H in a magnetic field of 2 and in a tube of radius 2, m = −1: finding a lower bound with a short, complete proof

An electron moves at distance r from a charge 1 fixed at the origin, and at distance ρ from the z axis. A magnetic field of strength 2 is parallel to z. In the symmetric gauge, and with spin left out, it adds 2²/8 times the squared distance from the axis, and 2/2 times the angular momentum about it. A hard wall confines it to ρ ≤ 2. E is the lowest level with angular momentum −1 about the z axis. In atomic units
  H = −∇²/2 + V, with V = −1/r − 1 + ρ²/2.
A large variational calculation gives E ≈ 0.76597 (computed). The task is to prove a lower bound without a basis set.

The configurations are 0 ≤ ρ ≤ r with ρ ≤ 2. The lowest state is unique and has no nodes beyond those that its symmetry forces, so it is χ times a function of r and ρ, where χ = x − iy. As ∇²χ = 0, ∇²(χf) = χΔf, where Δf = ∇²f + 2∇χ·∇f/χ. Then
  |∇r|² = 1, |∇ρ|² = 1, ∇r·∇ρ = ρ/r, Δr = 4/r, Δρ = 3/ρ.

The local energy of φ = χ exp(−S) is
  W = Hφ/φ = V + ΔS/2 − |∇S|²/2.
For any state ψ of this form, integration by parts gives ⟨ψ|H − W|ψ⟩ = ∫|∇ψ − ψ∇φ/φ|²/2 ≥ 0, so E ≥ inf W (Barta's inequality). Here S must be finite inside the region. It may have cusps, but no kink across a surface, which would add a delta function to W. To be checked by hand, the proof must be short, so allow at most 20 terms in the numerator of W minus a constant, as one fraction in r and ρ. Limits are for ε → 0⁺. Proved bounds are rounded outwards.

A beam search adds simple terms to S one at a time, within that limit, with constants sized from the variational calculation. At each step it keeps up to three forms of S, judged by their gap to the computed E and the length of the numerator, and in all it tries about 30. The steps below retrace the winning form, and show in hindsight that all but the last fall short of the final bound. Each new term is compared with others that are picked afterwards, from those that do clearly worse, or from the best few of those that are too long for the search.

Start with S = αr + β ln(4 − ρ²), for which
  W = (2α − 1)/r − α²/2 − 1 + ρ²/2 − 4β/(4 − ρ²) + 2αβρ²/(r(4 − ρ²)) − 2(β² + β)ρ²/(4 − ρ²)².
A search over simple configurations finds a few that bound inf W from above.
  At r = 1/ε + 2 − ε, ρ = 2 − ε (far away, at the wall, along the axis), ε²W tends to C₁ = −β²/2 − β/2, which must not be negative.
  At r = 1/ε, ρ = 0 (far away, along the axis), W tends to W₁ = −α²/2 − β − 1.
So inf W ≤ W₁ + C₁ = −α²/2 − β²/2 − 3β/2 − 1 = 1/8 − α²/2 − (2β + 3)²/8. Whatever the coefficients, that is at most 0.13.

Some candidates for a term γf, with all the coefficients optimized (computed):
  f | terms in the numerator | best γ | inf W
  ρ²/(0.5 + r) | 26 | no gain (meaning under about 1% of what is left to gain)
  ρ²/(2 + ρ²) | 15 | 0.51 | 0.51
  ρ² | 8 | 0.22 | 0.62
  r³ | 16 | no gain
  ρ²/r | 16 | 0.62 | −0.05
The winning form has f = ρ², for which Δf = 8, so that S = αr + β ln(4 − ρ²) + γρ².
The optimum has α ≈ 0.565, β ≈ −0.886 and γ ≈ 0.223. To leave room to round the coefficients, aim for E ≥ 0.6. No short proof of that is found, so settle for E ≥ 0.56. The best bound proved along the way is E ≥ 0.6, with S = 11r/20 − 7 ln(4 − ρ²)/8 + 9ρ²/40, but its proof is not short enough to check by hand.

Round the coefficients to fractions one at a time, optimizing the rest again. Repeat with larger denominators, and keep the shortest proof found. With S = 3r/5 − 5 ln(4 − ρ²)/6 + 7ρ²/30,
  ∂S/∂r = 3/5
  ∂S/∂ρ = 7ρ/15 + 5ρ/(3(4 − ρ²)) = ρ(53 − 7ρ²)/(15(4 − ρ²))
  ΔS = 12/(5r) + 28/15 + 20/(3(4 − ρ²)) + 10ρ²/(3(4 − ρ²)²)
Multiply W − 0.56 by D = 450r(4 − ρ²)², which is positive, one part at a time:
  D(V − 0.56) = −7200 − 11232r + 3600ρ² + 9216rρ² − 450ρ⁴ − 2502rρ⁴ + 225rρ⁶
  DΔS/2 = 8640 + 12720r − 4320ρ² − 4110rρ² + 540ρ⁴ + 420rρ⁴
  D|∇S|²/2 = 81r(4 − ρ²)² + 18ρ²(4 − ρ²)(53 − 7ρ²) + rρ²(53 − 7ρ²)²
    = 1296r + 3816ρ² + 2161rρ² − 1458ρ⁴ − 661rρ⁴ + 126ρ⁶ + 49rρ⁶
  N = D(W − 0.56) = 1440 + 192r − 4536ρ² + 2945rρ² + 1548ρ⁴ − 1421rρ⁴ − 126ρ⁶ + 176rρ⁶
Put r = 2v + w and ρ = 2v, with 0 ≤ v ≤ 1 and w ≥ 0. Then
  N = 1440 + 384v + 192w − 18144v² + 23560v³ + 11780v²w + 24768v⁴ − 45472v⁵ − 22736v⁴w − 8064v⁶ + 22528v⁷ + 11264v⁶w
    = 10(1 − v²)(2 − 5v + 3v²)²(29 + 170v + 150v²) + 400v⁵(5 − 6v)² + 2(4 − 5v)²(8 + 265v⁶) + 16w(1 − v)(12 + 12v + 151v²) + 2(1 − v)²(11 + 34v + 145v³ + 4778v²w + 480v⁴ + 10764v³w + 28v⁵ + 5382v⁴w + 107v⁶) + 2 + 2v³ + 8v⁴ + 2v⁵ + 4v⁶ + 500v⁶w + 36v⁸
In the final forms, every term is a product of squares and of factors that are nonnegative in the allowed ranges, so W ≥ 0.56 everywhere, and E ≥ 0.56.